Rydberg blockade on a 22-site patch of the kagome lattice, at detuning Δ = −1

22 atoms sit on a triangular grid of spacing 1 (dots are empty):
 .   .   1   2   3
   .   4   .   5
 6   7   8   9  10
  11   .  12   .
13  14  15  16  17
   .  18   .  19
 .   .  20  21  22
A radius of 1.9 blockades 61 pairs. No such pair may be doubly excited. In units of half the Rabi frequency, H = −Σ σˣᵢ − Δk on the allowed configurations, where k counts excited atoms and Δ = −1. Bound the lowest energy E₀.

Bounds, including those on Hψ/ψ, ⟨k⟩ and the cliques' levels, are rounded outwards (lower ones down, upper ones up). Widths come from the printed bounds.

Keeping the blockade only inside the cliques {1,2,5}, {3,10}, {4,8,9}, {6,7}, {11,13,14}, {12,15,16}, {17,19,22}, {18,20,21} enlarges the space, which can only lower the energy. Each clique is then a superatom whose drive grows as √size, with lowest level −(−1 + √(1 + 4×3))/2 > −1.303 and −(−1 + √(1 + 4×2))/2 = −1, so E₀ ≥ −6×1.303 − 2×1 = −9.818.

Off-diagonal elements are ≤ 0, so E₀ ≥ min Hψ/ψ for any ψ > 0 (Barta). The N(k) configurations with k excitations leave at most F(k) atoms free to be excited. Take ψ = 0.45ᵏ. Then Hψ/ψ (last column) is lowest for an excited set that leaves the most free:
k | N | such a set | its free atoms | F | −k/0.45 + k − 0.45F ≥
0 | 1 | {} | {1…22} | 22 | −9.9
1 | 22 | {3} | {1,4,6,7,8,9,11…22} | 18 | −9.33
2 | 170 | {1,3} | {6,7,9,11…22} | 15 | −9.2
3 | 578 | {1,3,9} | {6,7,11,13,14,15,17…22} | 12 | −9.07
4 | 892 | {1,3,9,17} | {6,7,11,13,14,15,18,20,21} | 9 | −8.94
5 | 614 | {1,3,7,9,13} | {15,17,19,20,21,22} | 6 | −8.82
6 | 197 | {1,3,7,9,13,15} | {17,21,22} | 3 | −8.69
7 | 30 | {1,3,7,9,13,15,17} | {21} | 1 | −9.01
8 | 2 | {1,3,7,9,13,15,17,21} | {} | 0 | −9.78
So this ψ gives E₀ ≥ −9.90. From above, ψ = 0.35ᵏ weights the rows by N×0.1225ᵏ, mostly k = 0 (13.3%), k = 1 (35.8%), k = 2 (33.9%), k = 3 (14.1%) and k = 4 (2.7%). The unrounded weights give ⟨k⟩ ≥ 1.577, so E₀ ≤ −(−1 + 2/0.35)⟨k⟩ ≤ −7.43.

Now let ψ be any function of k. Barta gives E₀ ≥ −9.14 if every ratio r(k) = ψ(k+1)/ψ(k) has F(k)r(k) ≤ 9.14 + k − k/r(k−1). Rounding each down:
  r(0) = 9.14/22 → 0.4154
  r(1) = (9.14 + 1 − 1/0.4154)/18 → 0.4295
  r(2) = (9.14 + 2 − 2/0.4295)/15 → 0.4322
  r(3) = (9.14 + 3 − 3/0.4322)/12 → 0.4332
  r(4) = (9.14 + 4 − 4/0.4332)/9 → 0.434
  r(5) = (9.14 + 5 − 5/0.434)/6 → 0.4365
  r(6) = (9.14 + 6 − 6/0.4365)/3 → 0.4647
  r(7) = (9.14 + 7 − 7/0.4647)/1 → 1.0765
and finally 9.14 + 8 − 8/1.0765 ≈ 9.7 ≥ 0. This is a tridiagonal eigenproblem with squared off-diagonals (k+1)F(k) = 22, 36, 45, 48, 45, 36, 21, 8. Rayleigh's upper bound replaces F(k) by its mean (k+1)N(k+1)/N(k), giving 22, 2²×170/22 ≈ 30.9, 3²×578/170 ≈ 30.6, 4²×892/578 ≈ 24.7, 5²×614/892 ≈ 17.2, 6²×197/614 ≈ 11.6, 7²×30/197 ≈ 7.46, 8²×2/30 ≈ 4.27.

Or each excited atom brings its own factor:
atoms | neighbours | factor | true occupation ≈
3, 22 | 3: {2,5,10} | 0.45 | 0.14
1, 20 | 1: {2,4,5,8} | 0.45 | 0.12
6, 13 | 6: {4,7,11,13} | 0.45 | 0.10
2, 21 | 2: {1,3,4,5,9} | 0.45 | 0.07
10, 17 | 10: {3,5,9,12,17} | 0.45 | 0.08
4, 18 | 4: {1,2,6,7,8,9} | 0.38 | 0.06
5, 19 | 5: {1,2,3,8,9,10} | 0.38 | 0.05
7, 14 | 7: {4,6,8,11,12,14} | 0.45 | 0.07
11 | 11: {6,7,8,13,14,15} | 0.38 | 0.06
9, 16 | 9: {2,4,5,8,10,12,16} | 0.45 | 0.07
8, 15 | 8: {1,4,5,7,9,11,12,15} | 0.45 | 0.05
12 | 12: {7,8,9,10,14,15,16,17} | 0.38 | 0.05
Of the 2506 configurations, none is worse than the first of these three:
  {4,5,11,12,18,19} excited, none free: 6 − 6/0.38 ≥ −9.790
  {1,3,7,9,13,15,17,21} excited, none free: 8 − 8/0.45 ≥ −9.778
  none excited, all free: −16×0.45 − 6×0.38 ≥ −9.480
So E₀ ≥ −9.790, against −9.90 with one factor.

Barta's and Rayleigh's bounds, each optimized separately, with parameters counted after symmetry and widths relative to the 7.5395 that driving provably gains:
  ψ(k), from the two tridiagonal eigenvalues (8 parameters): [−9.1389, −7.4538], 22%
  a factor per excited atom (12 parameters): [−9.5875, −7.5131], 28%
  × a function of k (19 parameters): [−8.4883, −7.5201], 13%
  × a factor per free atom (31 parameters, 0.3 s): [−7.6666, −7.5384], 1.7%
  × pair factors at distance 2 in the blockade graph (77 parameters, 2 s): [−7.5719, −7.5392], 0.43%
  eigenvector (all 2506 configurations): [−7.5396, −7.5395]

Elsewhere ψ(k) gives [−4.61, −4.23] at Δ = −4, [−12.14, −9.42] at Δ = 0, [−21.26, −18.00] at Δ = 2 and [−160.41, −160.21] at Δ = 20. For large Δ the ends approach −8Δ − 8/Δ and −8Δ − 4.27/Δ.